Heat-bath dynamics of the Blume–Emery–Griffiths chain

Each site of an infinite chain has a spin +, 0 or −. A configuration's weight has a factor 3 for each bond ++ or −−, 1/4 for each bond +− or −+, 4 for each spin 0 and 2 for each spin +. At rate 1 each site is redrawn given all the others. Bound the generator's gap Δ in equilibrium.

All bounds are rounded outwards (lower ones down, upper ones up). The percentage width comes from the printed bounds, as does the percentage after “at least”, which is rounded down.

Minus the generator is H = Σhᵢ, with projectors hᵢ = 1 − (conditional average over site i). In each context, with a dot for that site, the odds of +:0:− are
288:64:1 in +·+
24:16:1 in +·0 0·+
6:16:3 in +·− −·+
2:4:1 in 0·0
1:8:6 in 0·− −·0
1:32:72 in −·−

Path coupling gives Δ ≥ κ if a one-site difference between two copies always heals faster, by κ, than it spreads. The difference heals at rate 1, and spreads at the total variation by which it shifts a neighbour's law. When the site beyond is +, 0, −, that is:
difference | either side | worst total
+/0 | 3336/14473, 86/287, 7/25 | 172/287
+/− | 5082/8825, 319/615, 99/175 | 10164/8825
0/− | 354/1025, 9/35, 2/7 | 708/1025
So κ = 1 − 10164/8825 = −1339/8825, which fails.

On 2 free sites (in parentheses) between fixed ones, the slowest blocks of H are
+(++,+0,+−,0+,00,0−,−+,−0,−−)− (and 1 more with this spectrum): eigenvalues 0, 0.597, 0.945, 1.05, 1.40, …
0(++,+0,+−,0+,00,0−,−+,−0,−−)0: characteristic polynomial x(x − 2)⁴(4305x² − 6213x + 2128)(4305x² − 11007x + 6922), eigenvalues 0, 0.559, 0.884, 1.12, 1.44, …
0(++,+0,+−,0+,00,0−,−+,−0,−−)− (and 1 more with this spectrum): eigenvalues 0, 0.571, 0.904, 1.10, 1.43, …
−(++,+0,+−,0+,00,0−,−+,−0,−−)−: [[798,−336,−63,−336,0,0,−63,0,0], [−126,679,−63,0,−280,0,0,−210,0], [−126,−336,982,0,0,−160,0,0,−360], [−126,0,0,679,−280,−210,−63,0,0], [0,−35,0,−35,490,−210,0,−210,0], [0,0,−5,−35,−280,680,0,0,−360], [−126,0,0,−336,0,0,982,−160,−360], [0,−35,0,0,−280,0,−5,680,−360], [0,0,−5,0,0,−160,−5,−160,330]]/525, characteristic polynomial x(x − 2)⁴(2625x² − 4045x + 1508)(2625x² − 6455x + 3918), eigenvalues 0, 0.632, 0.909, 1.09, 1.37, …

A short certificate, checked exactly, is M = {h₁,h₂} + ΣᵢΣ_P aᵢ(P) Pᵢ ≥ 0, where h = ΣP, with one projector P for each context:
context | a₁, a₂ | 1 − Σa
+·+, +·−, 0·−, −·− | 0.4, 0.45 | 0.15
+·0 | 0.35, 0.5 | 0.15
0·+, −·+ | 0.5, 0.35 | 0.15
0·0 | 0.42, 0.43 | 0.15
−·0 | 0.43, 0.42 | 0.15
The anticommutators have total weight 1 at distance 1, as in H², and farther terms commute and have products ≥ 0. So the translates of M add up to at most H² − 0.15H, and Δ ≥ 0.15.

The transfer matrix on +, 0, − is [[24,16,1], [8,16,4], [2,16,12]]/4. From 8x³ − 104x² + 335x − 220 = 0 its top eigenvalue is 8.409, with left vector (1, 1.140, 0.2570) and right (1, 0.5702, 0.5141). Unrounded, these give P(++) = 0.4003, P(+0) = 0.1522, P(+−) = 0.0086, P(0+) = 0.1522, P(00) = 0.1735, P(0−) = 0.0391, P(−+) = 0.0086, P(−0) = 0.0391, P(−−) = 0.0264.

Upper bounds. A test function Σₓe^(ikx)uₓ gives Δ ≤ f/S, its Dirichlet form over its variance, per site. Below, [w] is 1 where the string w occurs and 0 elsewhere. For u = spin at k = 0, f sums probability × rate × |change|² over one direction of each move that contributes: +(0→+)+ 0.0635 × 288/353 × 1; +(0→+)0 0.0724 × 24/41 × 1; +(0→+)− 0.0163 × 6/25 × 1; +(−→+)+ 0.000992 × 288/353 × 4; +(−→+)0 0.00452 × 24/41 × 4; +(−→+)− 0.00306 × 6/25 × 4; +(−→0)+ 0.000992 × 64/353 × 1; +(−→0)0 0.00452 × 16/41 × 1; +(−→0)− 0.00306 × 16/25 × 1; 0(0→+)+ 0.0724 × 24/41 × 1; 0(0→+)0 0.0825 × 2/7 × 1; 0(0→+)− 0.0186 × 1/15 × 1; 0(−→+)+ 0.00452 × 24/41 × 4; 0(−→+)0 0.0206 × 2/7 × 4; 0(−→+)− 0.0140 × 1/15 × 4; 0(−→0)+ 0.00452 × 16/41 × 1; 0(−→0)0 0.0206 × 4/7 × 1; 0(−→0)− 0.0140 × 8/15 × 1; −(0→+)+ 0.0163 × 6/25 × 1; −(0→+)0 0.0186 × 1/15 × 1; −(0→+)− 0.00419 × 1/105 × 1; −(−→+)+ 0.00306 × 6/25 × 4; −(−→+)0 0.0140 × 1/15 × 4; −(−→+)− 0.00944 × 1/105 × 4; −(−→0)+ 0.00306 × 16/25 × 1; −(−→0)0 0.0140 × 8/15 × 1; −(−→0)− 0.00944 × 32/105 × 1. S is the Fourier sum of the covariances at all distances, and both come from unrounded values. The best few distinct bounds from each length of string, with k the best multiple of π/2 or π/3 for each u:
u | mean | covariance at distance 0, 1, … | k | S | f | Δ ≤
spin | 0.487 | 0.398, 0.173, 0.0758 | 0 | 1.014 | 0.2693 | 0.266
[+] | 0.561 | 0.246, 0.0855, 0.0353 | 0 | 0.543 | 0.186 | 0.343
[−] | 0.0741 | 0.0686, 0.0210, 0.00826 | 0 | 0.1397 | 0.05260 | 0.377
[+] − [0] | 0.196 | 0.887, 0.231, 0.0851 | 0 | 1.6467 | 0.73443 | 0.447
[++] | 0.400 | 0.240, 0.125, 0.0435 | 0 | 0.642 | 0.310 | 0.483
[−−] | 0.0264 | 0.0257, 0.00874, 0.00267 | 0 | 0.0523 | 0.0340 | 0.651
[+++] | 0.286 | 0.204, 0.122, 0.0638 | 0 | 0.653 | 0.402 | 0.616
[−−−] | 0.00944 | 0.00935, 0.00328, 0.00111 | 0 | 0.019275 | 0.017962 | 0.932
Optimizing u on 2, 3, 4, 5 sites (6, 18, 54, 162 parameters, 0.1 s) gives Δ ≤ 0.258, 0.255, 0.254, 0.254 at k = 0.

Lower bounds. Let εₘ be the least nonzero level of m consecutive terms with the worst fixed boundary. Terms more than 1 apart commute, so their products are ≥ 0, and ‖h‖ ≤ 1. Squaring the block and adding its translates, as Knabe did, then gives Δ ≥ (mεₘ − 1)/(m − 1). Gosset and Mozgunov's weights j(m + 1 − j) on the terms give (35/32)(ε₅ − 1/7) at m = 5. More flexibly, a semidefinite program makes Σᵢⱼhᵢhⱼ/(m − |i − j|) − γΣhᵢ/m + Y⊗1 − 1⊗Y ≥ 0 on the block, where Y acts on the excited states of m − 1 terms, within each class of strings that they connect. Over all translates Y cancels and only distant products are missing, so H² ≥ γH and Δ ≥ γ.
m | largest matrix | εₘ ≥ | that boundary | Knabe | Gosset–Mozgunov | unknowns in Y | γ | seconds
2 | 9 | 0.5591 | 0…0 | 0.1182 | 0.1182 | 27 | 0.162 | 0.03
3 | 27 | 0.4073 | 0…− | 0.110 | 0.149 | 324 | 0.217 | 0.1
4 | 81 | 0.3380 | 0…− | 0.117 | 0.164 | 3159 | 0.241 | 7
5 | 243 | 0.2963 | −…− | 0.120 | 0.167 | – | not run | 0.2

What mattered at m = 3. Each version of that inequality is limited by a worst block state (uncertified), whose products at distance 0, 1, … add up to about the best γ, in units of its energy. With Y = 0 it has 25, 50, 25% of its energy on successive terms (averaged over degenerate states), whereas Y forces equal shares.
version | % of its energy in the leading contexts | products by distance | γ
Y = 0 | 0·0: 30, 0·−: 17, −·0: 17, +·0: 8, the rest: 28 | 1.000, −0.889, 0.002 | 0.112
no products beyond distance 1 | 0·0: 31, 0·−: 13, −·0: 13, +·0: 12, the rest: 31 | 1.000, −0.807 | 0.193
full | 0·0: 29, +·0: 14, 0·+: 14, 0·−: 11, the rest: 32 | 1.000, −0.795, 0.013 | 0.217

So 0.241 ≤ Δ ≤ 0.254, a width of 5.1% of the upper bound. The level ε₅ exceeds Δ by at least 16%.